22 spin-polarized electrons on Haldane's sphere at 2l = 34 with Coulomb repulsion in the n = 1 level

N = 22 spin-polarized electrons share the 35 orbitals of one Landau level on a sphere, a finite shell with l = 17. That is one flux quantum above the value 2l = (3/2) N of the conjugate Laughlin ν = 2/3 state. With n_m the number of pairs of angular momentum 2l − m (m odd), and Haldane's pseudopotentials V_m as coefficients,
H = 0.4492 n₁ + 0.3484 n₃ + 0.2604 n₅ + 0.2204 n₇ + 0.1963 n₉ + 0.1799 n₁₁ + 0.1681 n₁₃ + 0.1591 n₁₅ + 0.1521 n₁₇ + 0.1466 n₁₉ + 0.1422 n₂₁ + 0.1387 n₂₃ + 0.136 n₂₅ + 0.1339 n₂₇ + 0.1324 n₂₉ + 0.1313 n₃₁ + 0.1308 n₃₃.
These are the rounded values for 1/r (in units of e²/εℓ) in the n = 1 Landau level, with r the chord in magnetic lengths ℓ and radius √16. There is no neutralizing background. Bound the ground-state energy E.

Bounds are rounded outwards (lower ones down, upper ones up), and the certificate's constant down. Gaps come from the printed numbers.

The 17 numbers n_m ≥ 0 sum to 231. Spread evenly over the pair states they give 52.679, the mean energy of all 1.5×10⁹ states. The occupations 11000011111111111000000011111111100 of the L_z orbitals give E ≤ 51.620. An unrestricted determinant (0.5 s) gives E ≤ 51.539. Gaps to the best upper bound are given as shares of the 1.140 gained below that mean.

Minimizing ⟨H⟩ over mean n_m, under conditions that every state obeys, bounds E from below. The rank-k density multipole has the square G_k = 22 + 2 Σ R_k(m) n_m ≥ 0, where the 6j symbol in R_k(m) = 35(−1)^m{17 17 34−m; 17 17 k} makes it a polynomial in x = (34 − m)(35 − m)/612 − 1: R₁ = x, R₂ = (612 x² + x − 204)/407. The 13 holes form h_m = n_m − (9/35) w_m ≥ 0 pairs in a channel of w_m states, so n₁ ≥ 603/35, n₃ ≥ 81/5, n₅ ≥ 531/35 and so on.
With G₁ alone, the minimum 42.749 has n₉ ≈ 72.73 and n₁₁ ≈ 158.27, where R₁ ≈ 0.062, −0.098 and G₁ = 0. Dually, with rounded multipliers, every V_m ≥ 0.1899 + 0.1024 R₁, and Σ R_k n_m ≥ −11, so E ≥ 231·0.1899 − 11·0.1024 ≥ 42.740.
With G₁ and G₂ alone, the minimum 46.875 has n₅ ≈ 27.07, n₇ ≈ 146.79 and n₃₃ ≈ 57.14, where R₂ ≈ −0.233, −0.417, 0.990 and G₁ = G₂ = 0. Dually, again with rounded multipliers, every V_m ≥ 0.2131 + 0.1488 R₁ + 0.0666 R₂, so E ≥ 231·0.2131 − 11·0.2154 ≥ 46.856.
With G₁, …, G₃ alone, the minimum 49.940 has n₁ ≈ 11.76, n₅ ≈ 110.52, n₁₉ ≈ 94.83 and n₂₁ ≈ 13.88, where R₃ ≈ 0.209, −0.449, 0.353, 0.190 and G₁ = G₂ = G₃ = 0.
With G₁, …, G₄ alone, the minimum 50.637 has n₁ ≈ 20.61, n₅ ≈ 86.63, n₁₅ ≈ 64.66, n₁₇ ≈ 37.68 and n₃₃ ≈ 21.42, where R₄ ≈ −0.100, −0.167, −0.068, −0.287, 0.967 and G₁ = G₂ = G₃ = G₄ = 0.
Each row gives the bound, and the multipole that its minimum violates most, both from unrounded n_m.
conditions | E ≥ | gap | worst multipole | time
G_k, k ≤ 1 | 42.749 | 771% | G₂ = −204 | <1 ms
G_k, k ≤ 2 | 46.875 | 409% | G₃ = −210 | <1 ms
G_k, k ≤ 3 | 49.940 | 140% | G₄ = −107 | 1 ms
G_k, k ≤ 4 | 50.637 | 79% | G₁₇ = −48 | 1 ms
G_k, k ≤ 5 | 50.696 | 74% | G₇ = −55 | 2 ms
G_k, k ≤ 6 | 50.696 | 74% | G₇ = −55 | 2 ms
G_k, k ≤ 8 | 50.706 | 73% | G₉ = −90 | 3 ms
G_k, k ≤ 10 | 50.903 | 56% | G₁₆ = −32 | 4 ms
G_k, k ≤ 12 | 50.932 | 53% | G₁₅ = −51 | 7 ms
G_k, k ≤ 16 | 50.943 | 52% | G₁₇ = −23 | 20 ms
G_k, k ≤ 20 | 50.956 | 51% | G₂₃ = −5.7 | 40 ms
G_k, k ≤ 28 | 50.963 | 51% | G₃₂ = −2.8 | 60 ms
G_k, k ≤ 34 | 50.966 | 50% | all ≥ 0 | 60 ms
all G_k, holes | 51.053 | 43% | all ≥ 0 | 0.1 s
Onsager's choice, subtracting the potential's own multipole expansion, gives 49.530 (gap 176%).

A rounded certificate for the full linear program subtracts
0.08866 G₁ + 0.05325 G₂ + 0.02392 G₃ + 0.00641 G₄ + 0.00116 G₇ + 0.00139 G₈ + 0.00065 G₉ + 0.00041 G₁₅ + 0.00129 G₁₆ + 0.00164 G₁₇ + 0.00133 G₁₈ + 0.00049 G₁₉ + 0.00003 G₃₀ + 0.01273 h₃ + 0.00011 h₂₃ + 0.0003 h₂₅
from H, leaving the constant −3.765518 and pair energies ≥ 0.237283. So E ≥ 231·0.237283 − 3.765518 ≥ 51.046. The best trial state's excess of 0.493 over that sits, by unrounded values, in G₂ (22%), h₃ (19%), G₃ (18%), G₁ (14%), G₄ (10%) and G₈ (3%), with the other 14% in smaller terms. The unrounded certificate, which isn't printed, proves the stronger 51.053.

For cubic O, O†O + OO† has no three-body part, so it constrains the n_m too. Its positivity for O = a†a†a† (T1: 47 blocks up to 6×6, 90 ms) gives 51.064 (gap 42%). Adding O = a†a†a (T2: 51 blocks up to 17×17, 0.4 s) gives 51.245 (gap 26%). In all, 51.245 ≤ E ≤ 51.539, with the lower bound from the run with T2, whose own certificate isn't printed.

The mean n_m for m ≤ 19 at each optimum, and the structure factor from all the unrounded n_m (uncertified):
m | x | spread evenly | linear program | + T1, T2 | best trial
1 | 0.83 | 26.01 | 20.25 | 21.58 | 21.48
3 | 0.62 | 24.46 | 16.20 | 19.04 | 23.70
5 | 0.42 | 22.91 | 42.47 | 30.47 | 25.08
7 | 0.24 | 21.35 | 20.72 | 24.58 | 23.20
9 | 0.06 | 19.80 | 15.01 | 20.35 | 20.60
11 | −0.10 | 18.25 | 12.42 | 16.78 | 18.22
13 | −0.25 | 16.69 | 14.47 | 14.30 | 16.01
15 | −0.38 | 15.14 | 18.56 | 13.50 | 14.28
17 | −0.50 | 13.59 | 15.83 | 13.64 | 13.23
19 | −0.61 | 12.04 | 19.11 | 13.37 | 12.43
G_k/22 for k = 1, …, 12, linear program: 0, 0, 0, 0, 0.84, 2.02, 0, 0, 0, 0.34, 0.91, 1.19.
+ T1, T2: 0.00, 0.03, 0.08, 0.24, 1.29, 0.58, 0.34, 0.27, 0.29, 0.47, 0.64, 0.72.
Best trial: 0.03, 0.09, 0.17, 0.34, 0.84, 0.46, 0.55, 0.49, 0.47, 0.48, 0.49, 0.47.

Adding ⟨H⟩ ≤ 51.54 and extremizing each quantity proves that every ground state has 17.22 ≤ ⟨n₁⟩ ≤ 25.91, 16.20 ≤ ⟨n₃⟩ ≤ 34.09, 0.85 ≤ ⟨G₅⟩ ≤ 33.15 and G₁ ≤ 3.32. As L(L + 1) = 306 G₁, its angular momentum is L ≤ 31, out of a possible 143.